Replacing an exponential by a rational function for an exponential well on the half-line

(a) A particle on the half-line x > 0, with ψ(0) = 0, has H = −d²/dx² + V with V = −1/x − 12e^(−x) (ħ²/2m = 1). E₀ is its lowest energy. Enclose E₀ using only rational arithmetic for the lower bound.
(b) As in (a), with V = −1/x − 150e^(−x).

Bounds are rounded outwards (lower ones down, upper ones up). Gaps and percentages come from the rounded numbers as printed.

(a) Writing ψ = xf(x) makes f a radial function in 3 dimensions, with ∇²f = f″ + 2f′/x and weight x².

For real W(x), integrating ‖f′ + Wf‖² by parts gives H = A†A + U, with A = d/dx + W and U = V + div W − W², where div W = W′ + 2W/x (it is enough to treat f that vanish near x = 0). As A†A ≥ 0, E₀ ≥ inf U, and a number lies under U if the difference can be written with no negative term. Cutting the series of e^x makes the well deeper, so V may be replaced by a rational function under it.

With V ≥ −1/x − 12/(1 + x) and W = (7x + 2)/(3(x + 1)),
  div W − W² = −(49x³ − 14x² − 65x − 12)/(9x(x + 1)²)
  x(x + 1)²(U + 319/54) = 25x³/54 + 10x²/27 − 47x/54 + 1/3 = (x − 3/5)²(25x/54 + 25/27) + 2x/27 ≥ 0
so E₀ ≥ −319/54 > −5.91.

With V ≥ −1/x − 12/(1 + x + x²/2) and W = (7x + 1)/(x² + 2x + 2),
  div W − W² = −(42x³ − 14x² − 43x − 4)/(x(x² + 2x + 2)²)
  (x² + 2x + 2)²(U + 41/8) = 41x⁴/8 + 39x³/2 − 29x² − x + 15/2 = (x − 4/5)²(41x²/8 + 277x/10 + 375/32) + 257x²/800 + 11x/500 ≥ 0
so E₀ ≥ −41/8 > −5.13.

Upper bound. With the true V, f = e^(−ax) has ⟨H⟩ = a² − a − 12(2a/(2a + 1))³, least near a = 1.65. For a = 5/3, E₀ ≤ 25/9 − 5/3 − 12(10/13)³ < −4.35.

So −5.13 ≤ E₀ ≤ −4.35, a gap of 28% of the kinetic energy (2.75). Numerically (uncertified) E₀ ≈ −4.470. On the same scale the lower bounds −5.91 and −5.13 miss it by 52% and 24%, and the upper by 4.4%.

(b) With V ≥ −1/x − 150/(1 + x) and W = 2(5x + 1)/(x + 1),
  div W − W² = −4(25x³ + 5x² − 7x − 1)/(x(x + 1)²)
  x(x + 1)²(U + 516/5) = 16x³/5 + 177x²/5 − 104x/5 + 3 = (x − 1/4)²(16x/5 + 12) + 25(x − 3/10)² ≥ 0
so E₀ ≥ −516/5 = −103.2.

With V ≥ −1/x − 150/(1 + x + x²/2) and W = 3(21x + 1)/(2(x² + 2x + 2)),
  div W − W² = −3(1281x³ − 42x² − 253x − 8)/(4x(x² + 2x + 2)²)
  x(x² + 2x + 2)²(U + 290/3) = 290x⁵/3 + 1157x⁴/3 − 5897x³/12 + 1181x²/6 − 379x/12 + 2 = (x − 2/5)²[(x − 1/5)²(290x/3 + 737/3) + 256(x − 1/10)² + 547x/60 + 17/150] + 16x²/15 + 127x/500 ≥ 0
so E₀ ≥ −290/3 > −96.7.

Upper bound. With the true V, f = e^(−ax) has ⟨H⟩ = a² − a − 150(2a/(2a + 1))³, least near a = 4.35. For a = 4, E₀ ≤ 16 − 4 − 150(8/9)³ = −22684/243 < −93.3.

So −96.7 ≤ E₀ ≤ −93.3, a gap of 18% of the kinetic energy (18.5). Numerically (uncertified) E₀ ≈ −95.67. On the same scale the lower bounds −103.2 and −96.7 miss it by 41% and 5.6%, and the upper by 13%.